Is there a gap in a qutrit chain with the moves 01 ↔ 02 and 12 ↔ 22?

Each site of an infinite chain has the states |0⟩, |1⟩, |2⟩, and H = Σhᵢ, where hᵢ acts on 2 consecutive sites as P₁ + P₂ + P₃, with orthogonal projectors on
P₁: 2|01⟩ − 3|02⟩
P₂: 2|12⟩ − |22⟩
P₃: |20⟩
Bound Δ, the infimum of the positive spectrum over all finite defects and domain walls between zero-energy states.

All bounds are rounded outwards (lower ones down, upper ones up). The percentage width comes from the printed bounds.

The moves conserve the count N(1) + N(2). Up to period 3, the repeating patterns on which no term acts are 0 and 1.

Upper bounds. H maps a finite defect in such patterns only to other shapes and positions of it, and any positive level among these is at least Δ. A search of hundreds of defects for low levels gave these examples:
- …000 12 111… and …000 22 111… form a closed class, which stays in place. On it 65H = [[72,−56], [−56,58]]. Here the lowest level is (65 − 7√65)/65 ≤ 0.1318.
- …000 112 111…, …000 212 111…, …000 122 111… and …000 222 111… form a closed class, which stays in place. On it 65H = [[72,−30,−26,0], [−30,97,0,−26], [−26,0,85,−56], [0,−26,−56,71]]. Here the lowest level is at most 0.1088, a root of 325x³ − 1300x² + 1315x − 128.
- …000 111112 111… belongs to a closed class of 32 shapes, which stays in place. Here the lowest level is at most 0.105326.

On 3 sites, h₁+h₂ splits the strings on which it acts into connected classes:
001 002 (and 3 more with this spectrum): [[4,−6], [−6,9]]/13, eigenvalues 0, 1
010 020: [[4,−6], [−6,22]]/13, characteristic polynomial 13x² − 26x + 4, eigenvalues (13 − 3√13)/13, (13 + 3√13)/13
012 022: [[72,−56], [−56,58]]/65, characteristic polynomial 65x² − 130x + 16, eigenvalues (65 − 7√65)/65, (65 + 7√65)/65
112 122 212 222: [[4,−2,0,0], [−2,5,0,−2], [0,0,4,−2], [0,−2,−2,2]]/5, characteristic polynomial x(x − 1)(5x² − 10x + 4), eigenvalues 0, (5 − √5)/5, 1, (5 + √5)/5
120 220 (and 1 more with this spectrum): [[9,−2], [−2,6]]/5, eigenvalues 1, 2
200: 1

A short certificate, checked exactly, is M = 0.49{h₁,h₂} + 0.51{h₂,h₃} + {h₁,h₃} + ΣᵢΣ_P aᵢ(P) Pᵢ ≥ 0, where h = ΣP:
projector | a₁, a₂, a₃ | 1 − Σa
P₁ | 0.41, 0.53, 0.01 | 0.05
P₂ | 0.13, 0.45, 0.37 | 0.05
P₃ | 0.1, 0.45, 0.4 | 0.05
The anticommutators have total weight 1 at each distance up to 2, as in H², and farther terms commute and have products ≥ 0. So the translates of M add up to at most H² − 0.05H, and Δ ≥ 0.05.

Lower bounds. Let εₘ be the least nonzero level of m consecutive terms with open ends. Terms more than 1 apart commute, so their products are ≥ 0, and ‖h‖ ≤ 1. Squaring the block and adding its translates, as Knabe did, then gives Δ ≥ (mεₘ − 1)/(m − 1), which no length below makes positive. Gosset and Mozgunov's weights j(m + 1 − j) on the terms give (75/77)(ε₈ − 1/15) at m = 8. More flexibly, a semidefinite program makes Σᵢⱼhᵢhⱼ/(m − |i − j|) − γΣhᵢ/m + Y⊗1 − 1⊗Y ≥ 0 on the block, where Y acts on the excited states of m − 1 terms, within each class of strings that they connect. Over all translates Y cancels and only distant products are missing, so H² ≥ γH and Δ ≥ γ.
m | largest matrix | εₘ ≥ | in the class of | Gosset–Mozgunov | unknowns in Y | γ | seconds
2 | 4 | 0.1317 | 012 | none | 3 | fails (≈ −0.013) | 0.03
3 | 8 | 0.1087 | 0112 | none | 23 | 0.0981 | 0.1
4 | 16 | 0.1060 | 01112 | none | 121 | 0.10465 | 0.4
5 | 32 | 0.1054 | 011112 | none | 565 | 0.10516 | 1
6 | 64 | 0.1053 | 0111112 | none | 2543 | 0.105237 | 9
7 | 128 | 0.1052 | 01111112 | 0.0218 | – | not run | 0.7
8 | 256 | 0.1052 | 011111112 | 0.0375 | – | not run | 2

What mattered at m = 5. Each version of that inequality is limited by a worst block state (uncertified), whose products at distance 0, 1, … add up to about the best γ, in units of its energy. With Y = 0 it has 41, 51, 6, 2, <1% of its energy on successive terms, whereas Y forces equal shares.
version | % of its energy in the leading parts of h | products by distance | γ
Y = 0 | P₂: 59, P₁: 41 | 1.000, −1.154, 0.049, 0.002, 0.0001 | none
no products beyond distance 1 | P₂: 60, P₁: 40 | 1.0000, −0.9767 | 0.0233
full | P₂: 59, P₁: 41 | 1.000, −0.936, 0.040, 0.002, 0.0001 | 0.10516

So 0.105237 ≤ Δ ≤ 0.105326, a width of 0.084% of the upper bound.